Two proposed lower bounds for masses 9, 1 and 1 and charges −1, −1 and 12

In the 3D continuum (ħ = 1), three particles with masses 9, 1 and 1 and charges −1, −1 and 12 have
H = p₁²/18 + p₂²/2 + p₃²/2 + 1/r₁₂ − 12/r₁₃ − 12/r₂₃.
E is the bottom of the spectrum at zero total momentum, with no exchange symmetry imposed.
Test these claims.
(a) Give each attracted particle half of p₃²/2, for reduced masses 18/11 and 2/3, and drop the repulsion: E ≥ −(18/11)·12²/2 − (2/3)·12²/2.
(b) Particle 1 has at least −64.8, and screens particle 2's attraction from 12 to 11, so E ≥ −64.8 − (1/2)·11²/2.

Final and intermediate bounds are rounded outwards (lower ones down, upper ones up), with their coefficients rounded in the safe direction and the masses around a fixed centre up. Gaps come from the printed bounds.

1. A trial state. Any state's mean energy bounds E from above. Put r₁₂ = x + y, r₁₃ = x + z, r₂₃ = y + z, with volume r₁₂r₁₃r₂₃ dx dy dz. For the weight exp(−αx − βy − γz), let Π = αβγ. In units of 1/Π³, the overlap (the integral of 1) is 2(α + β + γ)(αβ + αγ + βγ) − 4Π, and the integral of 1/r₁₂ is 2α²β² + (α + β + γ)Π. By parts, ψ = e^(−F) has ⟨p²⟩ = ⟨∇²F⟩/2. Take ψ = exp(−2r₁₂ − 11r₁₃/2 − 2r₂₃).
ψ² has (α, β, γ) = (15, 8, 15), Π = 1800 and overlap 2·38·465 − 4·1800 = 28140. 1/r₁₂ gives 2·120² + 68400 = 97200, 1/r₁₃ gives 2·225² + 68400 = 169650 and 1/r₂₃ gives 2·120² + 68400 = 97200.
Then p₁² gives 2·97200 + (11/2)·169650 = 1127475, p₂² gives 2·97200 + 2·97200 = 388800 and p₃² gives (11/2)·169650 + 2·97200 = 1127475. The kinetic energy is (1/18)·1127475 + (1/2)·388800 + (1/2)·1127475 = 820775 and the net attraction is −97200 + 12·169650 + 12·97200 = 3105000.
Multiplying the exponents by λ gives ⟨H⟩ ≤ 29.16756λ² − 110.3411λ. At λ ≈ 1.892, E ≤ −110.3411²/(4·29.16756) ≤ −104.355.

2. A bound that holds. Since p₃² = (p₁ + p₂)² = 0.3p₁² − 3p₂²/7 + (10/7)(0.7p₁ + p₂)², the kinetic energy is at least that of masses 2.44 and 7/4 around a fixed centre. Without 1/r₁₂ the ground state is exp(−29.28r₁₃ − 21r₂₃), at −175.68 − 126 = −301.68, and the next level is 189/2 higher. The bare ground state has ⟨r₁₂⟩ = 3/58.56 + 3/42 − (3·29.28² + 7·29.28·21 + 3·21²)/(2·50.28³) ≤ 0.09041, so by Cauchy–Schwarz 1/r₁₂ is at least 1/0.09041 times its projector. That lifts this one state and leaves the next level where it is.
E ≥ −301.68 + min(1/0.09041, 189/2) ≥ −290.620.

3. The claims.
(a) comes to −165.819 (rounded down), and is sound. The two atoms don't commute, but a sum of operators is at least the sum of their minima.
(b) comes to −95.05, and is false: the trial state lies at least 9.305 below it. By Newton's theorem 1/r₂₃ is the most that a spherical cloud can repel, so this is an upper bound.

Result: −165.819 ≤ E ≤ −104.355. Relative to the trial state's total binding, 104.355, the gaps are 178% (Bazley) and 58.9% (claim (a)).